Temple's inequality for Rydberg atoms with blockade on a square pyramid

The bonds ⟨ij⟩ are 1–2, 1–4, 1–5, 2–3, 2–5, 3–4, 3–5, 4–5. Each atom is 0 or 1 (excited, at energy δ), and bonded atoms are never both excited. Each allowed flip has amplitude −g. Enclose the lowest eigenvalue E₀ for
  (a) g = 1; δ = 4
  (b) g = 1; δ = 2
  (c) g = 1; δ = −6
  (d) g = 2; δ = 1

Bounds on energies and overlaps are rounded outwards (lower ones down, upper ones up). Percentages come from the rounded numbers as printed.

(a) No off-diagonal element is positive, so by Perron–Frobenius some ground state is nonnegative and has every symmetry. Up to the site permutations (1 2 3 4) and (1 3), the amplitudes (with their weights) are ψ₁ on 00000 (1), ψ₂ on 10000 (4), ψ₃ on 00001 (1), ψ₄ on 10100 (2). The weight w counts the configurations that share an amplitude. H is symmetric for the squared norm Σ wψ², and ⟨H⟩ = Σ wψ(Hψ)/Σ wψ². On the amplitudes, H acts as
  (Hψ)₁ = −4ψ₂ − ψ₃
  (Hψ)₂ = −ψ₁ + 4ψ₂ − ψ₄
  (Hψ)₃ = −ψ₁ + 4ψ₃
  (Hψ)₄ = −2ψ₂ + 8ψ₄

Delete row and column 1. What is left maps (2, 1, 1) to (7, 4, 4), so none of its levels is below the smallest entry-by-entry ratio of the second vector to the first (Barta). By interlacing, the second level of these equations is at least β = 7/2. Then ⟨(H − E₀)(H − β)⟩ ≥ 0 gives E₀ ≥ ⟨H⟩ − σ²/(β − ⟨H⟩), for a state of variance σ² with ⟨H⟩ < β (Temple), while E₀ ≤ ⟨H⟩.

ψ = (4, 1, 1, 0) has Hψ = (−5, 0, 0, −2), and
  ⟨ψ|ψ⟩ = 16 + 4 + 1 = 21
  ⟨ψ|Hψ⟩ = −20
  ⟨Hψ|Hψ⟩ = 25 + 8 = 33
So ⟨H⟩ = −20/21 ≤ −0.9523 and σ² = 33/21 − (20/21)² ≈ 0.6644. In terms of the three sums, Temple's bound is (β⟨ψ|Hψ⟩ − ⟨Hψ|Hψ⟩)/(β⟨ψ|ψ⟩ − ⟨ψ|Hψ⟩), so E₀ ≥ [(7/2)·(−20) − 33]/[(7/2)·21 + 20] = −206/187 ≥ −1.1017.

ψ = (15, 3, 3, 1) has Hψ = (−15, −4, −3, 2), and
  ⟨ψ|ψ⟩ = 225 + 36 + 9 + 2 = 272
  ⟨ψ|Hψ⟩ = −225 − 48 − 9 + 4 = −278
  ⟨Hψ|Hψ⟩ = 225 + 64 + 9 + 8 = 306
So ⟨H⟩ = −278/272 = −139/136 ≤ −1.0220 and σ² = 306/272 − (278/272)² ≈ 0.0804. Then E₀ ≥ [(7/2)·(−278) − 306]/[(7/2)·272 + 278] = −1279/1230 ≥ −1.0399. This state's squared overlap with the ground state is at least (β − ⟨H⟩)/(β − E₀) (Eckart), and so by the lower bound at least 0.996.

Hence −1.0399 ≤ E₀ ≤ −1.0220, a gap of 1.8% of the trial energy's depth below the best unsymmetrized configuration (at 0). Numerically (uncertified) E₀ ≈ −1.0305, so the lower bound has 53% of the slack.

(b) Now
  (Hψ)₁ = −4ψ₂ − ψ₃
  (Hψ)₂ = −ψ₁ + 2ψ₂ − ψ₄
  (Hψ)₃ = −ψ₁ + 2ψ₃
  (Hψ)₄ = −2ψ₂ + 4ψ₄

Delete row and column 1. What is left maps (4, 1, 3) to (5, 2, 4), so β = 5/4.

ψ = (3, 1, 1, 0) has Hψ = (−5, −1, −1, −2), and
  ⟨ψ|ψ⟩ = 9 + 4 + 1 = 14
  ⟨ψ|Hψ⟩ = −15 − 4 − 1 = −20
  ⟨Hψ|Hψ⟩ = 25 + 4 + 1 + 8 = 38
So ⟨H⟩ = −20/14 = −10/7 ≤ −1.4285 and σ² = 38/14 − (20/14)² ≈ 0.6735. Then E₀ ≥ [(5/4)·(−20) − 38]/[(5/4)·14 + 20] = −1.68.

ψ = (10, 3, 3, 1) has Hψ = (−15, −5, −4, −2), and
  ⟨ψ|ψ⟩ = 100 + 36 + 9 + 2 = 147
  ⟨ψ|Hψ⟩ = −150 − 60 − 12 − 4 = −226
  ⟨Hψ|Hψ⟩ = 225 + 100 + 16 + 8 = 349
So ⟨H⟩ = −226/147 ≤ −1.5374 and σ² = 349/147 − (226/147)² ≈ 0.0105. Then E₀ ≥ [(5/4)·(−226) − 349]/[(5/4)·147 + 226] = −2526/1639 ≥ −1.5412. This state's squared overlap with the ground state is at least 0.998.

Hence −1.5412 ≤ E₀ ≤ −1.5374, a gap of 0.25% of the trial energy's depth below the best unsymmetrized configuration (at 0). Numerically E₀ ≈ −1.54050, so the upper bound has 82% of the slack.

(c) Now
  (Hψ)₁ = −4ψ₂ − ψ₃
  (Hψ)₂ = −ψ₁ − 6ψ₂ − ψ₄
  (Hψ)₃ = −ψ₁ − 6ψ₃
  (Hψ)₄ = −2ψ₂ − 12ψ₄

Delete row and column 4. What is left maps (3, 4, 4) to (−20, −27, −27), so β = −27/4.

ψ = (0, 1, 0, 4) has Hψ = (−4, −10, 0, −50), and
  ⟨ψ|ψ⟩ = 4 + 32 = 36
  ⟨ψ|Hψ⟩ = −40 − 400 = −440
  ⟨Hψ|Hψ⟩ = 16 + 400 + 5000 = 5416
So ⟨H⟩ = −440/36 = −110/9 ≤ −12.2222 and σ² = 5416/36 − (440/36)² ≈ 1.0617. Then E₀ ≥ [−(27/4)·(−440) − 5416]/[−(27/4)·36 + 440] = −2446/197 ≥ −12.4163.

ψ = (1, 2, 0, 12) has Hψ = (−8, −25, −1, −148), and
  ⟨ψ|ψ⟩ = 1 + 16 + 288 = 305
  ⟨ψ|Hψ⟩ = −8 − 200 − 3552 = −3760
  ⟨Hψ|Hψ⟩ = 64 + 2500 + 1 + 43808 = 46373
So ⟨H⟩ = −3760/305 = −752/61 ≤ −12.3278 and σ² = 46373/305 − (3760/305)² ≈ 0.0663. Then E₀ ≥ [−(27/4)·(−3760) − 46373]/[−(27/4)·305 + 3760] ≥ −12.3398. This state's squared overlap with the ground state is at least 0.997.

Hence −12.3398 ≤ E₀ ≤ −12.3278, a gap of 3.7% of the trial energy's depth below the best unsymmetrized configuration (at −12). Numerically E₀ ≈ −12.3331, so the lower bound has 56% of the slack.

(d) Now
  (Hψ)₁ = −8ψ₂ − 2ψ₃
  (Hψ)₂ = −2ψ₁ + ψ₂ − 2ψ₄
  (Hψ)₃ = −2ψ₁ + ψ₃
  (Hψ)₄ = −4ψ₂ + 2ψ₄

Delete row and column 1. What is left maps (4, 1, 5) to (−6, 1, −6), so β = −3/2.

ψ = (4, 2, 1, 1) has Hψ = (−18, −8, −7, −6), and
  ⟨ψ|ψ⟩ = 16 + 16 + 1 + 2 = 35
  ⟨ψ|Hψ⟩ = −72 − 64 − 7 − 12 = −155
  ⟨Hψ|Hψ⟩ = 324 + 256 + 49 + 72 = 701
So ⟨H⟩ = −155/35 = −31/7 ≤ −4.4285 and σ² = 701/35 − (155/35)² ≈ 0.4163. Then E₀ ≥ [−(3/2)·(−155) − 701]/[−(3/2)·35 + 155] = −937/205 ≥ −4.5708.

ψ = (11, 5, 4, 3) has Hψ = (−48, −23, −18, −14), and
  ⟨ψ|ψ⟩ = 121 + 100 + 16 + 18 = 255
  ⟨ψ|Hψ⟩ = −528 − 460 − 72 − 84 = −1144
  ⟨Hψ|Hψ⟩ = 2304 + 2116 + 324 + 392 = 5136
So ⟨H⟩ = −1144/255 ≤ −4.4862 and σ² = 5136/255 − (1144/255)² ≈ 0.0145. Then E₀ ≥ [−(3/2)·(−1144) − 5136]/[−(3/2)·255 + 1144] = −6840/1523 ≥ −4.4912. This state's squared overlap with the ground state is at least 0.998.

Hence −4.4912 ≤ E₀ ≤ −4.4862, a gap of 0.11% of the trial energy's depth below the best unsymmetrized configuration (at 0). Numerically E₀ ≈ −4.48854, so the lower bound has 53% of the slack.